Anticommuting sets for the transverse-field Ising model on a graph of six sites and nine bonds

Each site has a spin ½ with Pauli matrices X, Y, Z, and a string is a product of these. Enclose the lowest eigenvalue E₀ of
  (a) H = Z₁Z₂ + Z₁Z₃ + Z₁Z₄ + Z₂Z₄ + 2Z₂Z₅ + Z₃Z₄ + 2Z₃Z₅ + 2Z₄Z₆ + Z₅Z₆ − 2X₁ − 2X₂ − 2X₃ − 3X₄ − 3X₅ − 3X₆
  (b) H = Z₁Z₂ + Z₁Z₃ + Z₁Z₄ + Z₂Z₄ + Z₂Z₅ + Z₃Z₄ + Z₃Z₅ + Z₄Z₆ + Z₅Z₆ − 4X₁ − 4X₂ − 4X₃ − 4X₄ − 4X₅ − 4X₆

Bounds are rounded outwards (lower ones down, upper ones up). Percentages come from the rounded numbers as printed.

(a) Giving each term its own lowest eigenvalue, E₀ ≥ −27. These terms anticommute:
  Z₁Z₂ with X₁, X₂
  Z₁Z₃ with X₁, X₃
  Z₁Z₄ with X₁, X₄
  Z₂Z₄ with X₂, X₄
  Z₂Z₅ with X₂, X₅
  Z₃Z₄ with X₃, X₄
  Z₃Z₅ with X₃, X₅
  Z₄Z₆ with X₄, X₆
  Z₅Z₆ with X₅, X₆
A sum Σ aP of mutually anticommuting strings squares to Σ a², so it is at least −√(Σ a²). Splitting the terms into such groups,
  −2X₁ + Z₁Z₂ ≥ −√(4 + 1) = −√5
  −2X₂ + Z₂Z₄ ≥ −√(4 + 1) = −√5
  −2X₃ + 2Z₃Z₅ ≥ −√(4 + 4) = −2√2
  −3X₄ + Z₁Z₄ ≥ −√(9 + 1) = −√10
  −3X₅ + 2Z₂Z₅ ≥ −√(9 + 4) = −√13
  −3X₆ + 2Z₄Z₆ ≥ −√(9 + 4) = −√13
  Z₁Z₃ + Z₃Z₄ + Z₅Z₆ ≥ −3 (term by term)
and E₀ ≥ −3 − 2√2 − 2√5 − √10 − 2√13 ≥ −20.6740.

Putting a = ⟨P⟩ gives Σ⟨P⟩² ≤ 1 on any such set. These inequalities can be added with weights, even where the sets overlap. The weighted sets
  1 × {Z₁Z₂, X₁}
  1 × {Z₁Z₂, X₂}
  2 × {Z₁Z₃, X₁}
  2 × {Z₁Z₄, X₄}
  1 × {Z₂Z₄, X₂}
  1 × {Z₂Z₄, X₄}
  2 × {Z₃Z₄, X₄}
  1 × {Z₂Z₅, X₂}
  3 × {Z₂Z₅, X₅}
  3 × {Z₃Z₅, X₃}
  1 × {Z₃Z₅, X₅}
  4 × {Z₄Z₆, X₆}
  1 × {Z₅Z₆, X₅}
  1 × {Z₅Z₆, X₆}
add up to 2⟨Z₁Z₂⟩² + 2⟨Z₁Z₃⟩² + 2⟨Z₁Z₄⟩² + 2⟨Z₂Z₄⟩² + 4⟨Z₂Z₅⟩² + 2⟨Z₃Z₄⟩² + 4⟨Z₃Z₅⟩² + 4⟨Z₄Z₆⟩² + 2⟨Z₅Z₆⟩² + 3⟨X₁⟩² + 3⟨X₂⟩² + 3⟨X₃⟩² + 5⟨X₄⟩² + 5⟨X₅⟩² + 5⟨X₆⟩² ≤ 24. By Cauchy–Schwarz, with each squared coupling divided by its coefficient in that sum,
  ⟨H⟩² ≤ 24·(1/2 + 1/2 + 1/2 + 1/2 + 4/4 + 1/2 + 4/4 + 4/4 + 1/2 + 4/3 + 4/3 + 4/3 + 9/5 + 9/5 + 9/5) = 1848/5,
so E₀ ≥ −19.2250.

For an upper bound, take these blocks side by side (unnormalized, with Z = 1 on ↑):
  2|↑↑↑⟩ + 2|↑↑↓⟩ + 5|↑↓↑⟩ + 3|↑↓↓⟩ + 4|↓↑↑⟩ + 4|↓↑↓⟩ + 7|↓↓↑⟩ + 4|↓↓↓⟩ on sites 1, 4 and 6, with ⟨X₁⟩ = ⟨X₆⟩ = 126/139, ⟨Z₁⟩ = −55/139, ⟨X₄⟩ = 120/139, ⟨Z₄⟩ = −59/139, ⟨Z₆⟩ = 49/139, ⟨Z₁Z₄⟩ = 7/139, ⟨Z₄Z₆⟩ = −49/139
  3|↑↑↑⟩ + 7|↑↑↓⟩ + 2|↑↓↑⟩ + 3|↑↓↓⟩ + 2|↓↑↑⟩ + 3|↓↑↓⟩ + 2|↓↓↑⟩ + |↓↓↓⟩ on sites 2, 3 and 5, with ⟨X₂⟩ = ⟨X₃⟩ = 68/89, ⟨Z₂⟩ = ⟨Z₃⟩ = 53/89, ⟨X₅⟩ = 70/89, ⟨Z₅⟩ = −47/89, ⟨Z₂Z₅⟩ = ⟨Z₃Z₅⟩ = −43/89
A term's mean is the product of its parts' means in the blocks. This gives ⟨H⟩ = (−55/139)·(53/89) + (−55/139)·(53/89) + 7/139 + (53/89)·(−59/139) + 2·(−43/89) + (53/89)·(−59/139) + 2·(−43/89) + 2·(−49/139) + (−47/89)·(49/139) − 2·(126/139) − 2·(68/89) − 2·(68/89) − 3·(120/139) − 3·(70/89) − 3·(126/139) ≤ −16.2882.

Hence −19.2250 ≤ E₀ ≤ −16.2882, a gap of 18% of the trial energy's depth below the spectrum's mean (at 0). Numerically (uncertified) E₀ ≈ −16.9475, so the lower bound has 78% of the slack. In the numerical ground state the sets have Σ⟨P⟩² ≈ 0.95, 0.73, 0.95, 0.76, 0.74, 0.86, 0.86, 0.90, 0.85, 0.90, 0.85, 0.95, 0.69, 0.89. Equality in the bound would need, among other things, ⟨Z₁Z₄⟩ ≈ −0.62, ⟨Z₄Z₆⟩ ≈ −0.62 and ⟨Z₁Z₂⟩ ≈ −0.62, where that state has 0.03, −0.38 and −0.29.

(b) Term by term, E₀ ≥ −33. Grouping the terms,
  −4X₁ + Z₁Z₂ ≥ −√(16 + 1) = −√17
  −4X₂ + Z₂Z₄ ≥ −√(16 + 1) = −√17
  −4X₃ + Z₁Z₃ ≥ −√(16 + 1) = −√17
  −4X₄ + Z₁Z₄ ≥ −√(16 + 1) = −√17
  −4X₅ + Z₂Z₅ ≥ −√(16 + 1) = −√17
  −4X₆ + Z₄Z₆ ≥ −√(16 + 1) = −√17
  Z₃Z₄ + Z₃Z₅ + Z₅Z₆ ≥ −3 (term by term)
and E₀ ≥ −3 − 6√17 ≥ −27.7387.

The weighted sets
  1 × {Z₁Z₂, X₁}
  1 × {Z₁Z₂, X₂}
  2 × {Z₁Z₃, X₁}
  2 × {Z₁Z₄, X₄}
  1 × {Z₂Z₄, X₂}
  1 × {Z₂Z₄, X₄}
  2 × {Z₃Z₄, X₃}
  1 × {Z₂Z₅, X₂}
  1 × {Z₂Z₅, X₅}
  1 × {Z₃Z₅, X₃}
  1 × {Z₃Z₅, X₅}
  2 × {Z₄Z₆, X₆}
  1 × {Z₅Z₆, X₅}
  1 × {Z₅Z₆, X₆}
add up to 2⟨Z₁Z₂⟩² + 2⟨Z₁Z₃⟩² + 2⟨Z₁Z₄⟩² + 2⟨Z₂Z₄⟩² + 2⟨Z₂Z₅⟩² + 2⟨Z₃Z₄⟩² + 2⟨Z₃Z₅⟩² + 2⟨Z₄Z₆⟩² + 2⟨Z₅Z₆⟩² + 3⟨X₁⟩² + 3⟨X₂⟩² + 3⟨X₃⟩² + 3⟨X₄⟩² + 3⟨X₅⟩² + 3⟨X₆⟩² ≤ 18. By Cauchy–Schwarz,
  ⟨H⟩² ≤ 18·(1/2 + 1/2 + 1/2 + 1/2 + 1/2 + 1/2 + 1/2 + 1/2 + 1/2 + 16/3 + 16/3 + 16/3 + 16/3 + 16/3 + 16/3) = 657,
so E₀ ≥ −3√73 ≥ −25.6321.

For an upper bound, take these blocks side by side:
  3|↑↑↑⟩ + 4|↑↑↓⟩ + 4|↑↓↑⟩ + 4|↑↓↓⟩ + 4|↓↑↑⟩ + 4|↓↑↓⟩ + 4|↓↓↑⟩ + 3|↓↓↓⟩ on sites 1, 3 and 4, with ⟨X₁⟩ = ⟨X₃⟩ = ⟨X₄⟩ = 56/57, ⟨Z₁⟩ = ⟨Z₃⟩ = ⟨Z₄⟩ = 0, ⟨Z₁Z₃⟩ = ⟨Z₁Z₄⟩ = ⟨Z₃Z₄⟩ = −7/57
  5|↑↑↑⟩ + 6|↑↑↓⟩ + 7|↑↓↑⟩ + 6|↑↓↓⟩ + 6|↓↑↑⟩ + 7|↓↑↓⟩ + 6|↓↓↑⟩ + 5|↓↓↓⟩ on sites 2, 5 and 6, with ⟨X₂⟩ = ⟨X₆⟩ = 72/73, ⟨Z₂⟩ = ⟨Z₅⟩ = ⟨Z₆⟩ = 0, ⟨X₅⟩ = 71/73, ⟨Z₂Z₅⟩ = ⟨Z₅Z₆⟩ = −12/73
This gives ⟨H⟩ = −7/57 − 7/57 − 12/73 − 7/57 − 12/73 − 4·(56/57) − 4·(72/73) − 4·(56/57) − 4·(56/57) − 4·(71/73) − 4·(72/73) ≤ −24.2674.

Hence −25.6321 ≤ E₀ ≤ −24.2674, a gap of 5.6% of the trial energy's depth below the spectrum's mean (at 0). Numerically E₀ ≈ −24.5428, so the lower bound has 80% of the slack. In the ground state the sets have Σ⟨P⟩² ≈ 0.98, 0.97, 0.98, 0.95, 0.97, 0.96, 0.97, 0.97, 0.97, 0.97, 0.97, 0.98, 0.97, 0.98. Equality in the bound would need, among other things, ⟨Z₁Z₄⟩ ≈ −0.35, ⟨Z₁Z₂⟩ ≈ −0.35 and ⟨Z₁Z₃⟩ ≈ −0.35, where that state has −0.08, −0.11 and −0.11.